Two bosons and an impurity in a one-dimensional trap

Two identical bosons A of mass 1 and an atom B of mass 3 move on a continuous line, each in a harmonic trap with ħ = ω = 1. Pairs repel by gδ(x − x′), with g(AA) = 10 and g(AB) = 5. E is the lowest level of odd parity of the internal motion, without the centre of mass's ½.

Bounds are rounded outwards (lower ones down, upper ones up). Gaps come from the printed numbers.

In mass-scaled coordinates this is a plane oscillator, where a pair of reduced mass μ makes a δ line of strength γ = g√μ: 10√(1/2) = 7.0711 for AA and 5√(3/4) = 4.3301 for AB. Each ordering fills a wedge of angle φ, with cos²φ = (1/2) × (3/4)/1² = 3/8 (52.24°) for AAB and cos²φ = (3/4) × (3/4)/3² = 1/16 (75.52°) for ABA. Free levels are 2, 4, 4, 6, 6, 6, 8, 8, …, and hard cores on all three pairs give 1 + 180°/52.24° in AAB, so 2 ≤ E ≤ 4.446.

In the free state with (1, 0) quanta along and across AA, √π V = 7.0711 + 2 × 4.3301 × 3/8 ≈ 10.319, so first order estimates 2 + 10.319/√π = 7.822, beyond even the hard-core value.

Weinstein weakens each line by letting it act on only n Hermite modes. With G their free resolvent, each negative eigenvalue of 1/γ + G(ε) is a level lifted above ε. Take ε = 3.5 and the mode x exp(−x²/2), which leaves 2 for the motion across. On one line G = Γ(−0.75)/2Γ(−0.25) = 0.4931. Between lines whose directions differ by θ, √π G = Σⱼ C(2j, j) 4⁻ʲ cos²ʲ⁻¹θ (cos²θ − 2j sin²θ)/(2j + 2 − ε):
AA and AB, θ = 52.24°: √(3/8) × [−1/1.5 − (7/16)/0.5 − (153/512)/2.5 − (1215/8192)/4.5 − 0.0667/6.5 + …], so the whole series gives G = −0.5906
AB and the other AB, θ = 180° − 75.52°: −√(1/16) × [−1/1.5 − (29/32)/0.5 − (177/2048)/2.5 − 0.00679/4.5 − 0.000497/6.5 + …], so G = 0.3548.
On AA and the normalized sum of the AB modes (whose coupling to AA gains √2), 1/γ + G = [[0.1414 + 0.4931, −0.8352], [−0.8352, 0.2309 + 0.4931 + 0.3548]], with eigenvalues −0.0076 and 1.72. Of one free level under 3.5, none can stay, so E ≥ 3.5. At 3.55, [[0.712, −0.874], [−0.874, 1.182]] lifts zero of one, too few.

Rayleigh–Ritz with polynomials in each wedge's polar coordinates gives upper bounds. Gaps are relative to the shift from 2, about 1.89.
n | trial functions | lower | upper | gap | time
1 | hard cores | 3.50 | 4.45 | 50% | 70 ms
2 | 12 | 3.872 | 3.948 | 4.0% | 80 ms
4 | 40 | 3.88486 | 3.88571 | 0.045% | 90 ms
8 | 84 | 3.885614 | 3.885699 | 0.0045% | 0.12 s
16 | 180 | 3.885688 | 3.885699 | 0.00058% | 0.25 s
32 | 288 | 3.8856970 | 3.8856987 | 9.0×10⁻⁵% | 0.53 s
So 3.8856970 ≤ E ≤ 3.8856987. Eight modes give 2.545 without AA (whose trial ⟨V⟩ is 0.253) and 2.850 without AB (whose trial ⟨V⟩ is 0.242).

The same methods enclose the other low levels of this symmetry.
level | free | bounds (lower at n = 8) | all cores hard
second | 4 | [5.407086, 5.407092] | 1 + 360°/75.52° ≈ 5.767 in ABA
third | 4 | [5.80440, 5.80484] | 3 + 180°/52.24° ≈ 6.446 in AAB
fourth | 6 | [7.201685, 7.201688] | 3 + 360°/75.52° ≈ 7.767 in ABA
fifth | 6 | [7.391496, 7.391524] | 1 + 360°/52.24° ≈ 7.891 in AAB
sixth | 6 | [7.7357, 7.7372] | 5 + 180°/52.24° ≈ 8.446 in AAB

Scaling all couplings:
g(AA), g(AB) | lower at n = 16 | upper
1, 0.5 | 2.4950804 | 2.4950816
5, 2.5 | 3.471859 | 3.471872
20, 10 | 4.1528897 | 4.1528964
100, 50 | 4.3865763 | 4.3865789